Delsarte–Yudin bounds for 21 particles on a circle with the soft-core repulsion 1/(1 + r³)

N = 21 classical particles lie on the unit circle in ℝ², and r is the chord between two. The energy E sums 1/(1 + r³) over all 210 pairs, and E₀ is its minimum. Particles may coincide.

Bounds, including those on the energy's second difference in N, are rounded outwards (lower ones down, upper ones up). Gaps and the slack on the trial come from the printed bounds, and shares of the slack are rounded so that they add up.

Write 1/(1 + r³) as f(t), with t = x·y = 1 − r²/2. For a pair at the angle θ put P_k(t) = cos kθ. By the addition theorem, each structure factor S_k = 1 + (2/21) Σ_pairs P_k(t) is a sum of squares. For h = Σ c_k P_k,
E = 220.5 c₀ − 10.5 h(1) + Σ_pairs (f − h) + 10.5 Σ_(k≥1) c_k S_k,
so E₀ ≥ 220.5 c₀ − 10.5 h(1) if h ≤ f and c₁, c₂, … ≥ 0. Numerically f = 0.413 + 0.423 P₁ + 0.155 P₂ + 0.0364 P₃ − 0.00242 P₄ − 0.00945 P₅ − 0.00733 P₆ + … The negative P₄ term rules out h = f.

Linear programs find h, and interval arithmetic proves h ≤ f. The dual optimum (uncertified) gives a particle w partners at each contact point t, and its first negative S_k shows the least degree worth trying next.
degree | t (w) with w ≥ 0.01 | f(t) | lower bound | next S_k ≤ −0.002 (k ≤ 30) | seconds
1 | −0.05 (20) | 0.247 | 51.9 | S₂ = −19 | 0.07
2 | −1 (6.9), 0.447 (13.1) | 0.111, 0.462 | 71.77 | S₃ = −19 | 0.08
3 | −0.777 (9), 0.401 (8.3), 1 (2.7) | 0.13, 0.433, 1 | 78.296 | S₄ = −5.2 | 0.06
4 | −0.809 (8.4), 0.309 (8.4), 1 (3.2) | 0.127, 0.381, 1 | 78.395 | – | 0.07

The best of 300 descents puts the particles on 5 sites, to within r = 0.02: 1 site holding 5 and 4 sites holding 4. Pairs of sites lie at t = −0.881 (×1), −0.822 (×2), −0.752 (×2), 0.243 (×2), 0.352 (×3). Its S_k start 0.0066, 0.028, 0.12, 0.55, 20, 0.38. Its verified energy gives 78.395 ≤ E₀ ≤ 78.557. Random positions average 86.774, so the correlation energy (the amount that the upper bound saves) is 8.217. Relative to the correlation energy, the gap is 324% at degree 1, 83% at 2, 3.2% at 3 and 2.0% at 4.

A short certificate is exactly
h = 0.40311 + 0.4088 P₁ + 0.1484 P₂ + 0.0363 P₃ + 0.0032 P₄,
with h ≤ f proved on 21 subintervals. It has h(1) = 0.99981 against f(1) = 1, so E₀ ≥ 78.387. Its slack on the trial is 0.170. From unrounded values, the S_k supply 79.6% of that, including S₁ (16.7%), S₂ (25.5%), S₃ (26.4%) and S₄ (11.0%). The table shares out the rest, assigning the trial's pairs to the nearest local minimum of f − h.
t | P₁, P₂, P₃, P₄ | f | h | pairs | share of slack
−0.807 | −0.807, 0.302, 0.319, −0.817 | 0.12706 | 0.12706 | 88 | 4.1%
0.31 | 0.31, −0.808, −0.811, 0.305 | 0.38151 | 0.38150 | 88 | 12.5%
1 | 1, 1, 1, 1 | 1.00000 | 0.99981 | 34 | 3.8%

The same h gives E₀ ≥ 0.201555N² − 0.499905N for every N.
N | lower | trial's sites × occupancy | upper
19 | 63.263 | 4×4 + 1×3 | 63.399
20 | 70.62390 | 5×4 | 70.63068
21 | 78.387 | 1×5 + 4×4 | 78.557
22 | 86.554 | 2×5 + 3×4 | 86.785
23 | 95.124 | 3×5 + 2×4 | 95.339
With the best bounds for 21, this puts E₀(22) − 2E₀(21) + E₀(20) between 0.06 and 0.63.

Must particles come close? If all pairs have r ≥ r₀, h ≤ f is only needed there, and degree 30 gives E ≥ 78.406 for r₀ = 0.02, E ≥ 78.463 for r₀ = 0.05 and E ≥ 78.918 for r₀ = 0.1. The last exceeds the upper bound, so every ground state has a pair with r < 0.1.